The muonic molecule ppμ with rounded masses: bounding the angular correlation from both sides by a moment bootstrap

Particles 1, 2 and 3 move with masses 9, 9 and 1 and charges 1, 1 and −1, and their centre of mass is at rest. The distances of 1 and 2 from 3 are a and b, and from each other u. Throughout, ∇² stands for Σ∇ᵢ²/mᵢ and ∇f·∇g for Σ∇ᵢf·∇ᵢg/mᵢ, summed over the moving particles. E is the ground-state energy. In units with ħ = 1, in which the Coulomb energy of unit charges at unit distance is 1,
  H = −∇²/2 + V, with V = −1/a − 1/b + 1/u.
Take it as known from a trial state that E ≤ −0.49524. The trial state's other means are not bounds, however. The task is to bound the angular correlation in the exact state, without a basis set.

Use Hylleraas's coordinates s = a + b, t = a − b and u. Let p = ab, and let c = (a² + b² − u²)/(2ab) be the cosine of the angle at 3. So V = 1/u − s/p, and the configurations are |t| ≤ u ≤ s. The lowest state is unique and has no nodes, so it is a function of s, t and u that is even in t. With Δ = ∇²,
  |∇s|² = 20/9 + 2c, |∇t|² = 20/9 − 2c, |∇u|² = 2/9, ∇s·∇t = 0, ∇s·∇u = s(1 − c)/(9u), ∇t·∇u = t(1 + c)/(9u), Δs = 20s/(9p), Δt = −20t/(9p), Δu = 4/(9u).
The quantity to bound is the mean of O = c. In the trial state, which comes from a large variational calculation, this mean is about 0.152 (computed).

Let ψ be the lowest state, ⟨X⟩ the mean of X with weight |ψ|², and g = ∇ ln ψ. For any function f, ⟨f(H − E)⟩ = 0, which after integrating by parts reads
  ⟨f|g|²/2 + f(V − E) − Δf/4⟩ = 0.
For any vector field Y, integrating by parts gives
  ⟨Y·g + div Y/2⟩ = 0,
where div(h∇v) = ∇h·∇v + hΔv. Here Y and ∇f must stay bounded near the charges, have no jumps, and grow at most like a power, so that no boundary term is left. The bootstrap keeps a few of these identities, forgets that they come from a wave function, and allows any probability distribution of the configuration and of g that satisfies them. The bound is the most extreme mean of any allowed distribution. An identity that this distribution already satisfies can't improve it alone. One that it violates may not either, if other distributions tie with it. To prove a bound, add the identities with multipliers, so that f and Y become sums, and κ multiplies the virial theorem, ⟨|g|²/2 − V′/2⟩ = 0, where V′ is the derivative of V with respect to a dilation, which multiplies each term by its degree in length. Completing the square in g gives
  ⟨f(V − E) − κV′/2 − Δf/4 + div Y/2 − |Y|²/(2(f + κ))⟩ ≤ 0, provided that f ≥ 0 and f + κ ≥ 0.
As f ≥ 0, this stays true with E raised to −0.49524. Call the function in these brackets U. Then if O + U ≥ C everywhere, ⟨O⟩ ≥ C, and if O − U ≤ C everywhere, ⟨O⟩ ≤ C. “Proved” means that this was verified rigorously for all configurations by Bernstein subdivision. Proved bounds are rounded outwards. Limits are for ε → 0⁺, and a vanishing probability can still add to a mean that is large there. The distributions are rounded, so they meet even the kept identities only to within about 3% of their terms.

Each round scans a list of 25 simple identities for single additions, taking each f with its matching Y. It also looks for groups, by adding all the identities up to some degree and, if they gain, dropping the least useful in turn. It sets aside additions that gain too little, are numerically doubtful, or would bring more than 8 new identities or 18 in all. Of the rest it keeps the one with the largest estimate of ln(old gap/new gap)/(n + 1), even if another has a better bound. Here n is the number of identities added, and the gap is to the trial state's mean of O. Any other additions shown are picked afterwards, and only if their bounds are worse and don't nearly tie. The tests on the distributions also come afterwards, and play no part in the choice.

First the lower bound. Start with (1) and (2):
  (1) f = 1: ⟨|g|²⟩/2 + ⟨1/u⟩ − ⟨s/p⟩ − E = 0.
  (2) Y = ∇s: ⟨∇s·g⟩ + 10⟨s/p⟩/9 = 0.
With f = 1.22 and Y = 1.1∇s, ⟨O⟩ ≥ −0.51 is proved.
The allowed distribution with the smallest ⟨O⟩ is about this one (computed), which no wave function has:
  probability 0.67 at s = 1/ε, t = 0, u = 1/ε (both far away, in line on opposite sides of 3), with g = −0.902∇s
  probability 0.33 at s = 2/ε, t = 0, u = 1/ε (both far away, 60° apart as seen from 3), with g = −0.902∇s
  probability 0.5ε at s = 5 + ε, t = 5, u = 5 (particle 2 at 3, in line on the same side of 3), with g = −0.902∇s

Round 1. Some of the candidate identities, tested on this distribution with E = −0.49524:
  (3) The virial theorem, from ⟨[H, G]⟩ = 0 for the generator G of dilations: ⟨|g|²⟩/2 + ⟨1/u⟩/2 − ⟨s/p⟩/2 = 0.
    Here the left side is 0.493 + 0 − 0.500 ≈ −0.007.
  (4) f = u: ⟨u|g|²⟩/2 − ⟨1/u⟩/9 + 1 − ⟨su/p⟩ − E⟨u⟩ = 0.
    Here the left side tends to +∞.
  (5) Y = t∇t: ⟨t∇t·g⟩ + 10/9 − 10⟨t²/p⟩/9 − ⟨c⟩ = 0.
    Here the left side is 0 + 1.11 − 5.56 + 0.51 ≈ −3.94.
  (6) Y = ∇u: ⟨∇u·g⟩ + 2⟨1/u⟩/9 = 0.
    Here the left side is −0.167 + 0 ≈ −0.167.
  (7) Y = u∇s: ⟨u∇s·g⟩ + ⟨s(1 − c)/u⟩/18 + 10⟨su/p⟩/9 = 0.
    Here the left side tends to −∞.
  (8) f = u²: ⟨u²|g|²⟩/2 − 1/3 + ⟨u⟩ − ⟨su²/p⟩ − E⟨u²⟩ = 0.
    Here the left side tends to +∞.
  (9) Y = u²∇s: ⟨u²∇s·g⟩ + ⟨s(1 − c)⟩/9 + 10⟨su²/p⟩/9 = 0.
    Here the left side tends to −∞.
Adding identities to those kept so far would give (computed):
  (3): no gain (meaning under about 1% of what is left to gain)
  (6): ⟨O⟩ ≥ −0.44
  (4), (5) and (7): ⟨O⟩ ≥ −0.11
  (8) and (9): no gain
Keep (4), (5) and (7). Leaving one of them out would give, for example (computed):
  (4) and (5) alone: no gain
  (4) and (7) alone: no gain
With f = 1.35 + 0.43u and Y = (1.3 + 0.2u)∇s − 0.2t∇t, ⟨O⟩ ≥ −0.11 is proved.
The allowed distribution with the smallest ⟨O⟩ is about this one (computed), which no wave function has:
  probability 0.776 at s = 5.37, t = 3.33, u = 4.57 (96° apart as seen from 3), with g = −0.668∇s + 0.201∇t
  probability 0.19 at s = 5.92, t = 3.75, u = 4.9 (87° apart as seen from 3), with g = −0.66∇s + 0.217∇t
  probability 0.034 at s = 3.3, t = 1.7, u = 3.3 (in line on opposite sides of 3), with g = −0.708∇s + 0.12∇t
  probability 0.008ε² at s = 1/ε + ε, t = 1/ε, u = 1/ε (particle 2 at 3, particle 1 far away, in line on the same side of 3), with g = −0.465∇s + 0.465∇t

Round 2. Some of the candidate identities, tested on this distribution with E = −0.49524:
  (6) as above.
    Here the left side is −0.0810 + 0.0486 ≈ −0.0324.
  (10) Y = u∇u: ⟨u∇u·g⟩ + 1/3 = 0.
    Here the left side is −0.368 + 0.333 ≈ −0.035.
  (8) as above.
    Here the left side tends to −∞.
  (11) Y = tu∇t: ⟨tu∇t·g⟩ + ⟨t²(1 + c)/u⟩/18 + 10⟨u⟩/9 − 10⟨t²u/p⟩/9 − ⟨uc⟩ = 0.
    Here the left side tends to −∞.
  (12) f = t²: ⟨t²|g|²⟩/2 − 10/9 + ⟨t²/u⟩ + 10⟨t²/p⟩/9 + ⟨c⟩ − ⟨st²/p⟩ − E⟨t²⟩ = 0.
    Here the left side tends to −∞.
  (13) Y = t²∇s: ⟨t²∇s·g⟩ + 10⟨st²/p⟩/9 = 0.
    Here the left side tends to +∞.
  (3) as above.
    Here the left side is 0.496 + 0.109 − 0.605 ≈ 0.000.
Adding identities to those kept so far would give (computed):
  (6), (8), (10), (11), (12) and (13): ⟨O⟩ ≥ 0.008
  (3): no gain
  (6): ⟨O⟩ ≥ −0.099
  (10): no gain
Keep (6), (8), (10), (11), (12) and (13). Leaving one of them out would give, for example (computed):
  (6), (8), (10), (11) and (13) alone: ⟨O⟩ ≥ −0.064
  (6), (8), (10), (11) and (12) alone: ⟨O⟩ ≥ −0.071
With f = 1.8 + 0.71u + 0.061t² + 0.02455u² and Y = (1.62 + 0.37u + 0.04t²)∇s + (−0.25t − 0.037tu)∇t + (1.1u − 3.8)∇u, ⟨O⟩ ≥ 0.002 is proved.
The allowed distribution with the smallest ⟨O⟩ is about this one (computed), which no wave function has:
  probability 0.55 at s = 5.54, t = 3.36, u = 4.77 (100° apart as seen from 3), with g = −0.596∇s + 0.223∇t − 0.225∇u
  probability 0.2 at s = 2.9, t = 0, u = 2.7 (137° apart as seen from 3), with g = −0.672∇s + 0.213∇u
  probability 0.2 at s = 3.7, t = 2.2, u = 2.2 (in line on the same side of 3), with g = −0.696∇s + 0.19∇t + 0.365∇u
  probability 0.05 at s = 9.9, t = 7.3, u = 7.3 (in line on the same side of 3), with g = −0.559∇s + 0.329∇t − 0.366∇u
  probability 1.8ε³ at s = 1/ε + ε, t = 1/ε, u = 1/ε (particle 2 at 3, particle 1 far away, in line on the same side of 3), with g = −0.468∇s + 0.432∇t
  probability 1.3ε² at s = 1.6/ε, t = 1/ε, u = 1.6/ε (both far away, in line on opposite sides of 3), with g = −0.323∇s + 0.478∇t
  probability 0.065ε² at s = 2/ε, t = 1/ε, u = 1/ε (both far away, in line on the same side of 3), with g = −0.468∇s + 0.432∇t

Round 3. Some of the candidate identities, tested on this distribution with E = −0.49524:
  (3) as above.
    Here the left side is 0.503 + 0.144 − 0.641 ≈ 0.006.
  (14) f = s: ⟨s|g|²⟩/2 + ⟨s/u⟩ − 5⟨s/p⟩/9 − ⟨s²/p⟩ − E⟨s⟩ = 0.
    Here the left side is 2.46 + 1.26 − 0.71 − 5.96 + 2.41 ≈ −0.54.
  (9) as above.
    Here the left side is −24.5 + 0.5 + 26.5 ≈ 2.5.
  (15) Y = u²∇u: ⟨u²∇u·g⟩ + 4⟨u⟩/9 = 0.
    Here the left side is −1.85 + 1.76 ≈ −0.09.
  (16) f = s²: ⟨s²|g|²⟩/2 − 10/9 + ⟨s²/u⟩ − 10⟨s²/p⟩/9 − ⟨c⟩ − ⟨s³/p⟩ − E⟨s²⟩ = 0.
    Here the left side is 15.2 − 1.1 + 6.1 − 6.6 − 0.003 − 34.1 + 14.8 ≈ −5.7.
  (17) Y = s²∇s: ⟨s²∇s·g⟩ + 20⟨s⟩/9 + 10⟨s³/p⟩/9 + 2⟨sc⟩ = 0.
    Here the left side is −40.4 + 10.8 + 37.9 + 0.5 ≈ 8.8.
  (18) Y = t²∇u: ⟨t²∇u·g⟩ + ⟨t²(3 + c)/u⟩/9 = 0.
    Here the left side is −0.776 + 0.765 ≈ −0.011.
  (19) f = su: ⟨su|g|²⟩/2 + ⟨s(c − 3)/u⟩/18 + ⟨s⟩ − 5⟨su/p⟩/9 − ⟨s²u/p⟩ − E⟨su⟩ = 0.
    Here the left side is 12.1 − 0.2 + 4.9 − 2.7 − 28.3 + 12.3 ≈ −1.9.
  (20) Y = s∇s: ⟨s∇s·g⟩ + 10/9 + 10⟨s²/p⟩/9 + ⟨c⟩ = 0.
    Here the left side is −7.09 + 1.11 + 6.62 + 0.003 ≈ 0.64.
Adding identities to those kept so far would give (computed):
  (3): no gain
  (16) and (17): no gain
  (18): no gain
  (14) and (20): no gain
  (9), (14), (15), (16) and (19): ⟨O⟩ ≥ 0.056
Keep (9), (14), (15), (16) and (19). Leaving one of them out would give, for example (computed):
  (9), (14), (15) and (16) alone: ⟨O⟩ ≥ 0.037
  (9), (14), (15) and (19) alone: ⟨O⟩ ≥ 0.024
With f = 2.197 − 0.08s + 1.129u + 0.01s² − 0.03su + 0.12t² + 0.0894u² and Y = (1.98 + 0.51u + 0.07t² + 0.02u²)∇s + (−0.3t − 0.081tu)∇t + (−4.64 + 1.5u + 0.04u²)∇u, ⟨O⟩ ≥ 0.052 is proved.
One more round was tried, but did not end in a better proved bound.

Now the upper bound. Start with (1) and (2).
These alone give nothing beyond the range of O itself (computed).

Round 1. Adding identities to those kept so far would give (computed):
  (3): no gain
  (6): no gain
  (4), (5), (7) and (10): ⟨O⟩ ≤ 0.62
Keep (4), (5), (7) and (10). Leaving one of them out would give, for example (computed):
  (4), (5) and (7) alone: ⟨O⟩ ≤ 0.73
  (4), (7) and (10) alone: no gain
With f = 0.2 + 1.35u and Y = (0.3 + 0.62u)∇s − 0.6t∇t + 0.5u∇u, ⟨O⟩ ≤ 0.64 is proved.
One more round was tried, but did not end in a better proved bound.

Together, 0.052 ≤ ⟨O⟩ ≤ 0.64.